Barta and Temple with polynomials for a quartic potential in a disc

(a) A particle in the unit disc, with ψ = 0 on the boundary, has H = −∇² + V with V = −4r⁴ (ħ²/2m = 1). E₀ is its lowest energy. Enclose E₀.
(b) As in (a), with V = −12r⁴.
(c) As in (a), with V = −20r⁴.

Bounds are rounded outwards (lower ones down, upper ones up), the second level without V is rounded down, and energy variances are rounded up. Gaps and percentages come from the rounded numbers as printed.

(a) The ground state has no node, so work among radial states. Here ∇²ψ = ψ″ + ψ′/r, with weight r.

If ψ > 0 inside, Barta's inequality gives E₀ ≥ inf U, where U = Hψ/ψ.

For ψ = (1 − r²)(1 − 5r²/16) = 1 − 21r²/16 + 5r⁴/16, Hψ = 21/4 − 5r² − 4r⁴ + 21r⁶/4 − 5r⁸/4, and
  (1 − r)(1 + r)(16 − 5r²)(U − 21/4) = 121r²/4 − 361r⁴/4 + 84r⁶ − 20r⁸ = r²(r² − 3/4)²(53 − 20r²) + 7r²/16 + r⁴/2 + r⁶ ≥ 0
so E₀ ≥ 21/4 = 5.25.

For ψ = (1 − r²)(1 − 17r²/50 + 9r⁴/200) = 1 − 67r²/50 + 77r⁴/200 − 9r⁶/200, Hψ = 134/25 − 154r²/25 − 119r⁴/50 + 134r⁶/25 − 77r⁸/50 + 9r¹⁰/50, and
  (1 − r)(1 + r)(200 − 68r² + 9r⁴)(U − 107/20) = 2 + 1009r²/5 − 17759r⁴/20 + 22403r⁶/20 − 308r⁸ + 36r¹⁰ = r²(r² − 1/2)²[36(r² − 34/9)² + 47047/180] + 64r²(r² − 7/20)² + 69r²/400 + 2 ≥ 0
so E₀ ≥ 107/20 = 5.35.

Without V the second level of this sector is j² > 30, with j the second zero of the Bessel function of order 0. As
  V + 4 = 4 − 4r⁴ = (1 − r²)(4 + 4r²) ≥ 0
H's second level is E₁ ≥ 30 − 4 = 26 = ρ. If E₁ ≥ ρ, then (H − E₀)(H − ρ) ≥ 0, so a state of mean energy η < ρ and variance σ² gives Temple's bounds η − σ²/(ρ − η) ≤ E₀ ≤ η.

For ψ = 1 − 4r²/3 + r⁴/3, (H − 5)ψ = 1/3 + 4r²/3 − 17r⁴/3 + 16r⁶/3 − 4r⁸/3. Averaging over the normalized measure, ⟨rⁿ⟩ = 2/(n + 2). Then
  ‖ψ‖² = ⟨1 − 8r²/3 + 22r⁴/9 − 8r⁶/9 + r⁸/9⟩ = 1 − 4/3 + 22/27 − 2/9 + 1/45 = 38/135
  (ψ, (H − 5)ψ) = ⟨1/3 + 8r²/9 − 22r⁴/3 + 40r⁶/3 − 31r⁸/3 + 32r¹⁰/9 − 4r¹²/9⟩ = 1/3 + 4/9 − 22/9 + 10/3 − 31/15 + 16/27 − 4/63 = 122/945
  ‖(H − 5)ψ‖² = ⟨1/9 + 8r²/9 − 2r⁴ − 104r⁶/9 + 409r⁸/9 − 64r¹⁰ + 392r¹²/9 − 128r¹⁴/9 + 16r¹⁶/9⟩ = 1/9 + 4/9 − 2/3 − 26/9 + 409/45 − 32/3 + 56/9 − 16/9 + 16/81 = 26/405
so η = 5 + (122/945)/(38/135) = 726/133 and σ² = (26/405)/(38/135) − (61/133)² = 940/53067. Thus E₀ ≥ 726/133 − (940/53067)/(26 − 726/133) = 11183/2049 > 5.45778.

So 5.45778 ≤ E₀ ≤ 5.45865, a gap of 0.015% of the kinetic energy (5.79). Numerically (uncertified) E₀ ≈ 5.458406. On the same scale the lower bounds 5.25000, 5.35000 and 5.45778 miss it by 3.6%, 1.9% and 0.011%, and the upper by 0.0042%.

(b) For ψ = (1 − r²)(1 − 5r²/48) = 1 − 53r²/48 + 5r⁴/48, Hψ = 53/12 − 5r²/3 − 12r⁴ + 53r⁶/4 − 5r⁸/4, and
  (1 − r)(1 + r)(48 − 5r²)(U − 22/5) = 4/5 + 766r²/5 − 598r⁴ + 636r⁶ − 60r⁸ = r²(r² − 1/2)²(576 − 60r²) + r²(46/5 − 7r²) + 4/5 ≥ 0
so E₀ ≥ 22/5 = 4.4.

As
  V + 12 = 12 − 12r⁴ = (1 − r²)(12 + 12r²) ≥ 0
H's second level is E₁ ≥ 30 − 12 = 18 = ρ.

For ψ = 1 − r² − r⁴/6 + r⁶/6, (H − 5)ψ = −1 + 23r²/3 − 103r⁴/6 + 67r⁶/6 + 2r⁸ − 2r¹⁰. Averaging over the normalized measure, ⟨rⁿ⟩ = 2/(n + 2). Then
  ‖ψ‖² = ⟨1 − 2r² + 2r⁴/3 + 2r⁶/3 − 11r⁸/36 − r¹⁰/18 + r¹²/36⟩ = 1 − 1 + 2/9 + 1/6 − 11/180 − 1/108 + 1/252 = 1219/3780
  (ψ, (H − 5)ψ) = ⟨−1 + 26r²/3 − 74r⁴/3 + 242r⁶/9 − 181r⁸/36 − 157r¹⁰/18 + 127r¹²/36 + 2r¹⁴/3 − r¹⁶/3⟩ = −1 + 13/3 − 74/9 + 121/18 − 181/180 − 157/108 + 127/252 + 1/12 − 1/27 = −143/1890
  ‖(H − 5)ψ‖² = ⟨1 − 46r²/3 + 838r⁴/9 − 2570r⁶/9 + 5543r⁸/12 − 6277r¹⁰/18 + 913r¹²/36 + 340r¹⁴/3 − 122r¹⁶/3 − 8r¹⁸ + 4r²⁰⟩ = 1 − 23/3 + 838/27 − 1285/18 + 5543/60 − 6277/108 + 913/252 + 85/6 − 122/27 − 4/5 + 4/11 = 659/8316
so η = 5 + (−143/1890)/(1219/3780) = 5809/1219 and σ² = (659/8316)/(1219/3780) − (286/1219)² < 0.191. Thus E₀ ≥ 5809/1219 − 0.191/(18 − 5809/1219) > 4.7509.

So 4.7509 ≤ E₀ ≤ 4.7654, a gap of 0.25% of the kinetic energy (5.86). Numerically (uncertified) E₀ ≈ 4.76124. On the same scale the lower bounds 4.4000 and 4.7509 miss it by 6.2% and 0.18%, and the upper by 0.071%.

(c) For ψ = (1 − r²)(1 + 3r²/20) = 1 − 17r²/20 − 3r⁴/20, Hψ = 17/5 + 12r²/5 − 20r⁴ + 17r⁶ + 3r⁸, and
  (1 − r)(1 + r)(20 + 3r²)(U − 17/5) = 529r²/5 − 1949r⁴/5 + 340r⁶ + 60r⁸ = r²(r² − 1/2)²(400 + 60r²) + r²(29/5 − 24r²/5) ≥ 0
so E₀ ≥ 17/5 = 3.4.

As
  V + 20 = 20 − 20r⁴ = (1 − r²)(20 + 20r²) ≥ 0
H's second level is E₁ ≥ 30 − 20 = 10 = ρ.

For ψ = 1 − 2r²/3 − 2r⁴/3 + r⁶/3, (H − 4)ψ = −4/3 + 40r²/3 − 88r⁴/3 + 12r⁶ + 40r⁸/3 − 20r¹⁰/3. Averaging over the normalized measure, ⟨rⁿ⟩ = 2/(n + 2). Then
  ‖ψ‖² = ⟨1 − 4r²/3 − 8r⁴/9 + 14r⁶/9 − 4r¹⁰/9 + r¹²/9⟩ = 1 − 2/3 − 8/27 + 7/18 − 2/27 + 1/63 = 139/378
  (ψ, (H − 4)ψ) = ⟨−4/3 + 128r²/9 − 112r⁴/3 + 200r⁶/9 + 88r⁸/3 − 100r¹⁰/3 − 4r¹²/9 + 80r¹⁴/9 − 20r¹⁶/9⟩ = −4/3 + 64/9 − 112/9 + 50/9 + 88/15 − 50/9 − 4/63 + 10/9 − 20/81 = 2/2835
  ‖(H − 4)ψ‖² = ⟨16/9 − 320r²/9 + 256r⁴ − 7328r⁶/9 + 10304r⁸/9 − 992r¹⁰/3 − 816r¹² + 6400r¹⁴/9 + 160r¹⁶/9 − 1600r¹⁸/9 + 400r²⁰/9⟩ = 16/9 − 160/9 + 256/3 − 1832/9 + 10304/45 − 496/9 − 816/7 + 800/9 + 160/81 − 160/9 + 400/99 = 6232/31185
so η = 4 + (2/2835)/(139/378) = 8344/2085 and σ² = (6232/31185)/(139/378) − (4/2085)² < 0.544. Thus E₀ ≥ 8344/2085 − 0.544/(10 − 8344/2085) > 3.911.

So 3.911 ≤ E₀ ≤ 4.002, a gap of 1.5% of the kinetic energy (6.01). Numerically (uncertified) E₀ ≈ 3.9930. On the same scale the lower bounds 3.400 and 3.911 miss it by 9.9% and 1.4%, and the upper by 0.15%.